Weighted clusters for the spin-1/2 XY model on the doubled hexagonal close-packed lattice, J = (1, 1, 1), Δ = 0

Spins 1/2 sit on the infinite doubled hexagonal close-packed lattice (two copies, or layers, joined site by site). Its 3D cell has four sites (A1 to A4), and A1(1,0,0) is A1 shifted by (1,0,0) cells. Each cell's 26 bonds form three symmetry classes:
class 1, J₁ = 1: A1–A1(1,0,0), A1–A1(0,1,0), A1–A1(1,1,0), A2–A2(1,0,0), A2–A2(0,1,0), A2–A2(1,1,0), A3–A3(1,0,0), A3–A3(0,1,0), A3–A3(1,1,0), A4–A4(1,0,0), A4–A4(0,1,0), A4–A4(1,1,0) (in a layer, making sheets)
class 2, J₂ = 1: A1–A3, A1–A3(−1,0,0), A1–A3(0,1,0), A1–A3(0,0,−1), A1–A3(−1,0,−1), A1–A3(0,1,−1), A2–A4, A2–A4(−1,0,0), A2–A4(0,1,0), A2–A4(0,0,−1), A2–A4(−1,0,−1), A2–A4(0,1,−1) (in a layer, making separate nets)
class 3, J₃ = 1: A1–A2, A3–A4 (rungs, making dimers)
H = Σ J (SˣᵢSˣⱼ + SʸᵢSʸⱼ + Δ SᶻᵢSᶻⱼ) counts each bond once, with Δ = 0 and ħ = 1. Bound the ground-state energy per site, e.

Bounds are rounded outwards (lower ones down, upper ones up), and a tiny safety margin can shift even round values. Gaps and percentages come from the printed numbers.

Let t₁, t₂, t₃ be the means of ⟨SˣSˣ + SʸSʸ⟩ over each class and z₁, z₂, z₃ those of ⟨SᶻSᶻ⟩ over each class. Then e = 3t₁ + 3t₂ + 0.5 t₃. One bond splits by its total Sᶻ, with levels −0.5, 0.5, 0. Term by term, e ≥ −(13/2) × 0.5 = −3.2500.

Any state bounds e from above. These repeat a unit along the given cell vectors, perhaps with commuting or disjoint gates on top, so that interval arithmetic can evaluate them on the infinite lattice.
optimized unit | repeated by | e ≤
eight unentangled spins | (1,2,0) (1,0,0) (0,0,1) | −0.625 + 10⁻⁶
eight spins with 52 commuting gates exp(−iθSᶻSᶻ), one a bond, in local axes | (1,2,0) (1,0,0) (0,0,1) | −0.6894
one 16-site cluster | (2,2,0) (1,0,1) (1,0,−1) | −0.6597
one 16-site cluster joined by four 4-site gates | (2,0,0) (0,2,0) (0,0,1) | −0.6768

For Anderson's cluster bound, spread one cell's total couplings, 12 for t₁, 12 for t₂, 2 for t₃, 0 for z₁, 0 for z₂ and 0 for z₃, over the matching terms in a cluster, to make an operator W. Averaged over its symmetry copies, ⟨W⟩ = 4e in the ground state, so e ≥ λ/4 for its lowest eigenvalue λ. The weights can be tuned, and other terms added with weights that cancel over equivalent places, since neither changes that average. These are six of 49 clusters tried with tuned weights, each the best trade-off of bound and simplicity in its size range, except IV, picked as a weaker contrast:
I, a class-1 triangle with three of its 26 neighbours: A1, A1(1,0,0), A1(0,−1,0), A2(1,0,0), A3, A3(0,0,−1)
II, a class-1 bond with six of its 20 neighbours: A1, A1(1,0,0), A1(0,−1,0), A1(1,1,0), A3, A3(0,0,−1), A2, A2(1,0,0)
III, a class-2 bond with eight of its 20 neighbours: A1, A3, A2, A4, A1(0,0,1), A3(0,0,−1), A1(1,0,0), A1(0,−1,0), A3(−1,0,0), A3(0,1,0)
IV, a class-1 triangle with five of its 26 neighbours and two further sites: A1, A1(1,0,0), A1(0,−1,0), A3, A3(0,0,−1), A4, A4(0,0,−1), A2, A2(1,0,0), A2(0,−1,0)
V, a tetrahedron with eight of its 29 neighbours: A1, A3, A3(−1,0,0), A3(0,1,0), A1(0,0,1), A2, A1(1,0,0), A1(−1,0,0), A1(0,1,0), A1(0,−1,0), A1(1,1,0), A1(−1,−1,0)
VI, A1 with its 13 neighbours: A1, A2, A1(1,0,0), A1(−1,0,0), A1(0,1,0), A1(0,−1,0), A1(1,1,0), A1(−1,−1,0), A3, A3(−1,0,0), A3(0,1,0), A3(0,0,−1), A3(−1,0,−1), A3(0,1,−1)

The table has certified lower bounds on e, with the number of free weights in brackets. The gap is from a row's best bound to the best trial state's energy, relative to that energy's magnitude, 0.6894.
cluster | sites | bonds by class | equal weights | tuned weights | added pair terms | added four-site terms | gap | seconds
I | 6 | 3+6+1 | −1.0001 | −0.9539 (4) | none free | −0.9529 (14) | 38% | 0.4
II | 8 | 6+6+2 | −1.2008 | −0.9071 (8) | −0.9010 (12) | −0.8819 (53) | 28% | 1
III | 10 | 6+12+2 | −0.9844 | −0.8839 (10) | −0.8788 (14) | not run | 27% | 1
IV | 10 | 6+12+5 | −0.9487 | −0.9245 (2) | none free | −0.9224 (3) | 34% | 2
V | 12 | 15+12+1 | −1.0024 | −0.8256 (10) | none free | not run | 20% | 2
VI | 14 | 18+18+1 | −1.0252 | −0.7992 (8) | none free | not run | 16% | 6
On VI, tuned weights close 67% of the gap from −1.0252 and added pair terms none. The 8 sites of II beat the 10 of IV by 0.0405.

Number the sites of V from 1 to 12. Each row's terms share its weight evenly.
for | terms | equal weight | mean in a ground state of that W | tuned weight
t₁ | 1–7, 1–8, 1–9, 1–10, 1–11, 1–12 | 4.8 | −0.004 | 6.286
t₁ | 2–3, 2–4, 3–4 | 2.4 | −0.103 | 3.879
t₁ | 7–10, 8–12, 9–11 | 2.4 | −0.043 | 1.363
t₁ | 7–11, 8–9, 10–12 | 2.4 | −0.405 | 0.472
t₂ | 1–2, 1–3, 1–4 | 3 | −0.061 | 6.411
t₂ | 2–5, 3–5, 4–5 | 3 | −0.157 | 1.759
t₂ | 2–7, 2–10, 3–8, 3–12, 4–9, 4–11 | 6 | −0.179 | 3.83
t₃ | 1–6 | 2 | −0.470 | 2
z₁ | 1–7, 1–8, 1–9, 1–10, 1–11, 1–12 | 0 | −0.001 | 2.016
z₁ | 2–3, 2–4, 3–4 | 0 | −0.034 | −1.273
z₁ | 7–10, 8–12, 9–11 | 0 | −0.011 | −0.636
z₁ | 7–11, 8–9, 10–12 | 0 | −0.167 | −0.107
z₂ | 1–2, 1–3, 1–4 | 0 | −0.009 | 0.829
z₂ | 2–5, 3–5, 4–5 | 0 | −0.067 | −0.031
z₂ | 2–7, 2–10, 3–8, 3–12, 4–9, 4–11 | 0 | −0.054 | −0.798
z₃ | 1–6 | 0 | −0.221 | 0
Equal weights let t₁ be −0.405 on 7–11 but −0.004 on the equivalent 1–7. Tuning gives these two terms the weights 0.16 and 1.0, and both means become −0.104 in a mixture of the tuned W's lowest states. For total Sᶻ = 0, 1, 2, 3, 4, W's lowest levels are −3.3021, −3.3021, −3.3022, −3.2642, −3.0908, and no other sector goes below the least of them. With these rounded weights, interval Cholesky factorization proves W ≥ −3.3022, so e ≥ −0.8256.

The best lower bound is the table's entry for VI with tuned weights, whose certificate isn't printed. So −0.7992 ≤ e ≤ −0.6894, which is 0.0644 to 0.1742 below the unentangled state's −0.625.
uncertified mean | optimum of cluster VI | best trial state | difference × coefficient in e
t₁ | −0.1065 | −0.0932 | 0.0399
t₂ | −0.1060 | −0.0932 | 0.0384
t₃ | −0.3232 | −0.2601 | 0.0316
z₁ | −0.0167 | −0.0097 | 0.0000
z₂ | −0.0155 | −0.0097 | 0.0000
z₃ | −0.0756 | −0.0279 | 0.0000
The last column adds up to 0.1099, which differs from cluster VI's gap of 0.1098 owing to rounding.

Retuning cluster V, without added terms, at other values of Δ gives these bounds, beside some of its uncertified means:
Δ | e ≥ | z₁ | z₂ | z₃
−0.6 | −0.9751 | 0.25 | 0.25 | 0.25
−0.4 | −0.7618 | −0.01 | −0.01 | −0.08
−0.2 | −0.7908 | −0.02 | −0.02 | −0.08
0.2 | −0.8677 | −0.02 | −0.04 | −0.08
0.4 | −0.9160 | −0.03 | −0.04 | −0.09
0.8 | −1.0302 | −0.04 | −0.05 | −0.11
Used as a trial state at another Δ, the original ground state has energy e + (3z₁ + 3z₂ + 0.5 z₃)(Δ), which can't be below that row's bound. Since e ≤ −0.6894, Δ = 0.8 gives 3z₁ + 3z₂ + 0.5 z₃ ≥ (−1.0302 + 0.6894)/0.8 ≥ −0.426 and Δ = −0.4 gives 3z₁ + 3z₂ + 0.5 z₃ ≤ (−0.7618 + 0.6894)/(−0.4) ≤ 0.181.